The order of the low levels of CH₃⁷⁺ (line, R = 1 bohr)

Two electrons move in the continuum around fixed nuclei: C, H(1), H(2) and H(3) lie on a line in that order, with spacing R, where R = 1. In atomic units Ĥ = h₁ + h₂ + 1/r₁₂, with h = −∇²/2 − 6/r_C − 1/r_H(1) − 1/r_H(2) − 1/r_H(3). Energies omit the nuclear repulsion, 2·1/1 + 6/1 + 1/2 + 6/2 + 6/3 = 13.5. The point group is C∞v, of whose rotations about the z axis only multiples of 45° are used to sort the states. Levels are numbered 1¹Σ⁺, 2¹Σ⁺, … in each sector. How much of their order can be proved?

Bounds are rounded outwards (lower ones down, upper ones up). Gaps come from the printed numbers.

The states of h below −2.49 are counted by the eigenvalues above 1 of its Birman–Schwinger kernel. Expanding that in 1540 Sturmians, with a bound on the rest, shows that eigenvalue number 19 is at most 0.964, so there are only 18: 8×σ + 4×π + δ. Gaussian orbitals |i⟩ approximate those, and 6×σ + 3×π + δ more allow for correlation. Bounds on their residuals prove h ≥ Σ eᵢ|i⟩⟨i| − 2.49(1 − P), where P projects on all 32. These are the main ones used below, with their radius about the centre of charge, their mean inverse distance from each kind of centre (which shows where they sit) and their e:

orbital | √⟨r²⟩ | ⟨1/r_C⟩ | ⟨1/r_H(1)⟩ | ⟨1/r_H(2)⟩ | ⟨1/r_H(3)⟩ | e
1σ | 0.722 | 6.00 | 1.00 | 0.50 | 0.33 | −19.844
2σ | 0.750 | 1.42 | 1.81 | 0.78 | 0.44 | −7.208
1π | 1.05 | 1.53 | 0.91 | 0.50 | 0.34 | −6.201
3σ | 1.40 | 1.55 | 0.67 | 0.41 | 0.29 | −5.842
4σ | 1.5 | 0.77 | 1.02 | 1.47 | 0.82 | −4.848
2π | 1.5 | 0.76 | 0.85 | 0.69 | 0.46 | −3.797
5σ | 1.8 | 0.72 | 0.98 | 0.66 | 0.61 | −3.641
6σ | 2.0 | 0.67 | 0.69 | 0.75 | 0.94 | −3.292

Without repulsion a configuration has its bare energy, the sum of its e. A state with an electron outside P is only known to lie above −19.844 − 2.49 = −22.334, a ceiling on every bound from these orbitals. Bazley's projection restores part of the repulsion: by Cauchy–Schwarz, 1/r₁₂ is at least the operator that is (Q r₁₂ Q)⁻¹ on a set Q of configurations and 0 elsewhere, so that replacement lowers every level. Here Q holds all 1024 products, and the true Ĥ in the same space gives upper bounds (17 s). Each gap is relative to the level's distance below the one-electron ion at −19.837.

level | leading configuration (uncertified) | its bare energy | lower | upper | gap
1¹Σ⁺ | (1σ)² 99% | −19.844 − 19.844 = −39.688 | −36.353 | −36.072 | 1.7%
1³Σ⁺ | 1σ 2σ 97% | −19.844 − 7.208 = −27.052 | −25.913 | −25.895 | 0.30%
2¹Σ⁺ | 1σ 2σ 95% | −19.844 − 7.208 = −27.052 | −25.797 | −25.753 | 0.74%
1³Π | 1σ 1π 97% | −19.844 − 6.201 = −26.045 | −24.749 | −24.726 | 0.47%
1¹Π | 1σ 1π 95% | −19.844 − 6.201 = −26.045 | −24.632 | −24.585 | 0.99%
2³Σ⁺ | 1σ 3σ 97% | −19.844 − 5.842 = −25.686 | −24.499 | −24.480 | 0.41%
3¹Σ⁺ | 1σ 3σ 95% | −19.844 − 5.842 = −25.686 | −24.345 | −24.293 | 1.2%
3³Σ⁺ | 1σ 4σ 94% | −19.844 − 4.848 = −24.692 | −24.029 | −24.012 | 0.41%
4¹Σ⁺ | 1σ 4σ 91% | −19.844 − 4.848 = −24.692 | −23.984 | −23.953 | 0.75%
2³Π | 1σ 2π 95% | −19.844 − 3.797 = −23.641 | −22.958 | −22.924 | 1.1%
2¹Π | 1σ 2π 94% | −19.844 − 3.797 = −23.641 | −22.939 | −22.898 | 1.3%
4³Σ⁺ | 1σ 5σ 95% | −19.844 − 3.641 = −23.485 | −22.822 | −22.782 | 1.4%
5¹Σ⁺ | 1σ 5σ 94% | −19.844 − 3.641 = −23.485 | −22.812 | −22.768 | 1.5%
5³Σ⁺ | 1σ 6σ 96% | −19.844 − 3.292 = −23.136 | −22.573 | −22.532 | 1.5%

The same calculation puts every other level at −22.528 or above, so exactly 5·1 + 2·2 + 5·3 + 2·6 = 36 states lie lower, counting each level's spin and spatial degeneracy. The proved order is 1¹Σ⁺ < 1³Σ⁺ < 2¹Σ⁺ < 1³Π < 1¹Π < 2³Σ⁺ < 3¹Σ⁺ < 3³Σ⁺ < 4¹Σ⁺ < {2³Π, 2¹Π} < {4³Σ⁺, 5¹Σ⁺} < 5³Σ⁺, with overlapping enclosures in braces.

Separate Temple–Lehmann bounds with correlated Gaussians, listed only where they beat Bazley's and at least halve the gap, narrow 1¹Σ⁺ to [−36.0822020, −36.0821858], 1³Σ⁺ to [−25.897661, −25.897054], 2¹Σ⁺ to [−25.7598, −25.7565], 1³Π to [−24.73059, −24.72824] and 3¹Σ⁺ to [−24.3020, −24.2977].

Where one configuration makes up at least half of both a triplet and a singlet of the same symmetry, the best of these enclosures test Hund's rule. The means are those of the pure configuration in each spin:

configuration | levels | ⟨r₁₂⟩ | ⟨1/r₁₂⟩ | singlet − triplet | lower level
1σ 2σ | 1³Σ⁺, 2¹Σ⁺ | 0.986, 0.955 | 1.21, 1.41 | [0.137254, 0.141161] | triplet
1σ 1π | 1³Π, 1¹Π | 0.876, 0.829 | 1.38, 1.59 | [0.09624, 0.14559] | triplet
1σ 3σ | 2³Σ⁺, 3¹Σ⁺ | 0.958, 0.931 | 1.25, 1.50 | [0.1780, 0.2013] | triplet
1σ 4σ | 3³Σ⁺, 4¹Σ⁺ | 1.85, 1.84 | 0.697, 0.768 | [0.028, 0.076] | triplet
1σ 2π | 2³Π, 2¹Π | 1.66, 1.66 | 0.735, 0.764 | [−0.015, 0.060] | undecided
1σ 5σ | 4³Σ⁺, 5¹Σ⁺ | 1.82, 1.82 | 0.706, 0.719 | [−0.030, 0.054] | undecided